Weighted clusters for the spin-1/2 XY model on a bond-depleted simple cubic lattice, J = (0.5, 1, 1, 1), Δ = 0

Spins 1/2 sit on an infinite simple cubic lattice with 1/6 of its bonds removed. Its 3D cell has eight sites (A1 to A4, B1 to B4), and A1(1,0,0) is A1 shifted by (1,0,0) cells. Each cell's 20 bonds form four symmetry classes:
class 1, J₁ = 0.5: A1–A1(1,0,0), A2–A2(1,0,0), A3–A3(1,0,0), A4–A4(1,0,0) (making chains)
class 2, J₂ = 1: B1–B2(0,−1,−1), B1–B3, B2–B4, B3–B4(0,−1,−1) (making squares)
class 3, J₃ = 1: A1–A2, A1–A4, A2–A3, A3–A4 (making squares)
class 4, J₄ = 1: A1–B1, A1–B4(0,−1,0), A2–B2(0,0,−1), A2–B3, A3–B1(0,1,0), A3–B4, A4–B2, A4–B3(0,0,1) (making squares)
H = Σ J (SˣᵢSˣⱼ + SʸᵢSʸⱼ + Δ SᶻᵢSᶻⱼ) counts each bond once, with Δ = 0 and ħ = 1. Bound the ground-state energy per site, e.

Bounds are rounded outwards (lower ones down, upper ones up). Unless stated otherwise, gaps and percentages come from the printed numbers.

Let t₁, t₂, t₃, t₄ be the means of ⟨SˣSˣ + SʸSʸ⟩ over each class and z₁, z₂, z₃, z₄ those of ⟨SᶻSᶻ⟩ over each class. Then e = 0.25 t₁ + 0.5 t₂ + 0.5 t₃ + t₄. One bond splits by its total Sᶻ, with levels −0.25, 0.25, 0 in class 1; −0.5, 0.5, 0 in classes 2, 3 and 4. Term by term, e ≥ −(1/2) × 0.25 − 2 × 0.5 = −1.1250.

Any state bounds e from above. These repeat a unit along the given cell vectors, perhaps with commuting or disjoint gates on top, so that interval arithmetic can evaluate them on the infinite lattice.
optimized unit | repeated by | e ≤
16 unentangled spins | (2,0,0) (0,1,0) (0,0,1) | −0.5625 + 10⁻⁶
16 spins with 40 commuting gates exp(−iθSᶻSᶻ), one a bond, in local axes | (2,0,0) (0,1,0) (0,0,1) | −0.5987
one 16-site cluster | (2,0,0) (0,1,0) (0,0,1) | −0.5866
one 16-site cluster joined by four 4-site gates | (2,0,0) (0,1,0) (0,0,1) | −0.6006

For Anderson's cluster bound, spread one cell's total couplings, 2 for t₁, 4 for t₂, 4 for t₃, 8 for t₄, 0 for z₁, 0 for z₂, 0 for z₃ and 0 for z₄, over the matching terms in a cluster, to make an operator W. Averaged over its symmetry copies, ⟨W⟩ = 8e in the ground state, so e ≥ λ/8 for its lowest eigenvalue λ. The weights can be tuned, and other terms added with weights that cancel over equivalent places, since neither changes that average. These are five of 34 clusters tried with tuned weights, each the best trade-off of bound and simplicity in its size range, except IV, picked as a weaker contrast:
I, a class-4 bond with five of its eight neighbours: A1, B1, A2, B3, A3(0,−1,0), A1(1,0,0), A1(−1,0,0)
II, a class-4 bond with seven of its eight neighbours: A1, B1, A2, B3, A3(0,−1,0), A4, A1(1,0,0), A1(−1,0,0), B2(0,−1,−1)
III, A1 with its six neighbours and five further sites: A1, B1, B4(0,−1,0), A3(0,−1,0), A1(1,0,0), A1(−1,0,0), A2, A4, B3, B3(0,0,1), B2(0,−1,0), B2(0,−1,−1)
IV, B1 with its four neighbours and seven further sites: B1, A1, A3(0,−1,0), B4(0,−1,0), B3, B2(0,−1,−1), A2, A2(0,−1,0), A1(1,0,0), A1(−1,0,0), A3(1,−1,0), A3(−1,−1,0)
V, A1 with its six neighbours and six further sites: A1, A2, A4, A3, B1, B4(0,−1,0), A3(0,−1,0), A1(1,0,0), A1(−1,0,0), B3, B3(0,0,1), B2(0,−1,0), B2(0,−1,−1)

The table has certified lower bounds on e, with the number of free weights in brackets. The gap is from a row's best bound to the best trial state's energy, relative to that energy's magnitude, 0.6006.
cluster | sites | bonds by class | equal weights | tuned weights | added pair terms | added four-site terms | gap | seconds
I | 7 | 2+1+1+3 | −0.7029 | −0.6971 (4) | −0.6970 (6) | −0.6969 (8) | 16% | 0.6
II | 9 | 2+2+2+3 | −0.6750 | −0.6542 (8) | −0.6521 (18) | not run | 8.6% | 1
III | 12 | 2+4+2+6 | −0.6565 | −0.6363 (6) | −0.6354 (16) | not run | 5.8% | 2
IV | 12 | 4+2+2+6 | −0.6649 | −0.6516 (4) | −0.6478 (10) | not run | 7.9% | 1
V | 13 | 2+4+4+6 | −0.6527 | −0.6327 (8) | −0.6307 (24) | not run | 5.0% | 5
On V, tuned weights close 38% of the gap from −0.6527 and added pair terms 3.8%.

Number the sites of III from 1 to 12. Each row's terms share its weight evenly.
for | terms | equal weight | mean in a ground state of that W | tuned weight
t₁ | 1–5, 1–6 | 2 | −0.276 | 2
t₂ | 2–9, 3–10 | 2 | −0.267 | 2.1
t₂ | 2–12, 3–11 | 2 | −0.314 | 1.9
t₃ | 1–7, 1–8 | 4 | −0.280 | 4
t₄ | 1–2, 1–3 | 8/3 | −0.249 | 9.1
t₄ | 2–4, 3–4 | 8/3 | −0.302 | 0
t₄ | 7–9, 8–10 | 8/3 | −0.355 | −1.1
z₁ | 1–5, 1–6 | 0 | −0.035 | 0
z₂ | 2–9, 3–10 | 0 | −0.045 | 0
z₂ | 2–12, 3–11 | 0 | −0.072 | 0
z₃ | 1–7, 1–8 | 0 | −0.054 | 0
z₄ | 1–2, 1–3 | 0 | −0.028 | −3.9
z₄ | 2–4, 3–4 | 0 | −0.067 | 2.2
z₄ | 7–9, 8–10 | 0 | −0.111 | 1.7
Equal weights let t₄ be −0.355 on 7–9 but −0.249 on the equivalent 1–2. Tuning gives these two terms the weights −0.55 and 4.6, and both means become −0.282 in a mixture of the tuned W's lowest states. For total Sᶻ = 0, 1, 2, 3, 4, W's lowest levels are −5.0904, −5.0919, −4.9628, −4.6211, −3.9326, and no other sector goes below the least of them. With these rounded weights, interval Cholesky factorization proves W ≥ −5.0919, so e ≥ −0.6365. The table's −0.6363 comes from a separate certificate, with the weights tuned to seven decimals.

That optimum still tells apart operators that the lattice makes equivalent. Added terms equalize the sets (a), (b) and (c) in turn, each the best of up to four tried, using four of the ten further free weights.
set | added terms | mean just before its turn | weight
(a) | SˣSˣ + SʸSʸ on 1–9, 1–10 | 0.244 | −0.68
(a) | SˣSˣ + SʸSʸ on 2–7, 3–8 | 0.257 | 0.28
(a) | SˣSˣ + SʸSʸ on 4–11, 4–12 | 0.262 | 0.4
(b) | SˣSˣ + SʸSʸ on 1–11, 1–12 | 0.248 | −1.57
(b) | SˣSˣ + SʸSʸ on 4–9, 4–10 | 0.255 | 1.57
(c) | Sᶻ₁Sᶻ₁₁, Sᶻ₁Sᶻ₁₂ | −0.008 | −0.49
(c) | Sᶻ₄Sᶻ₉, Sᶻ₄Sᶻ₁₀ | −0.005 | 0.49
The 14 earlier weights are now 2, 4.09, −0.09, 4, 5.68, 3.57, −1.25, 0, −2.29, 2.29, 0, 0.29, −2.17, 1.88. With this rounding, W ≥ −5.0838, so e ≥ −0.6355, a gain of 0.001. With unrounded weights, the three steps bring 59.7%, 23.6% and 16.7% of the gain. The table's −0.6354 comes from a separate certificate, with all 16 free weights tuned to seven decimals.

The best lower bound is the table's entry for V with added pair terms, whose certificate isn't printed. So −0.6307 ≤ e ≤ −0.6006, which is 0.0381 to 0.0682 below the unentangled state's −0.5625. Quantum Monte Carlo on 1280 sites at temperature 1/40 gives an uncertified −0.6049 ± 0.0002, 86% of the way from the lower bound to the upper.
uncertified mean | optimum of cluster V | best trial state | difference × coefficient in e
t₁ | −0.2618 | −0.2336 | 0.0071
t₂ | −0.2898 | −0.2766 | 0.0066
t₃ | −0.2785 | −0.2671 | 0.0057
t₄ | −0.2811 | −0.2704 | 0.0107
z₁ | −0.0203 | −0.0033 | 0.0000
z₂ | −0.0485 | −0.0410 | 0.0000
z₃ | −0.0390 | −0.0306 | 0.0000
z₄ | −0.0442 | −0.0350 | 0.0000
The last column adds up to 0.0301, which is cluster V's gap.

Retuning cluster III, without added terms, at other values of Δ gives these bounds, beside some of its uncertified means:
Δ | e ≥ | z₁ | z₂ | z₃ | z₄
−0.6 | −0.5869 | −0.02 | −0.03 | −0.03 | −0.03
−0.4 | −0.6017 | −0.02 | −0.04 | −0.04 | −0.04
−0.2 | −0.6182 | −0.02 | −0.04 | −0.04 | −0.04
0.2 | −0.6563 | −0.02 | −0.05 | −0.05 | −0.05
0.4 | −0.6792 | −0.02 | −0.06 | −0.05 | −0.06
0.8 | −0.7403 | −0.05 | −0.10 | −0.09 | −0.09
Used as a trial state at another Δ, the original ground state has energy e + (0.25 z₁ + 0.5 z₂ + 0.5 z₃ + z₄)(Δ), which can't be below that row's bound. Since e ≤ −0.6006, Δ = 0.8 gives 0.25 z₁ + 0.5 z₂ + 0.5 z₃ + z₄ ≥ (−0.7403 + 0.6006)/0.8 ≥ −0.175 and Δ = −0.6 gives 0.25 z₁ + 0.5 z₂ + 0.5 z₃ + z₄ ≤ (−0.5869 + 0.6006)/(−0.6) ≤ −0.022.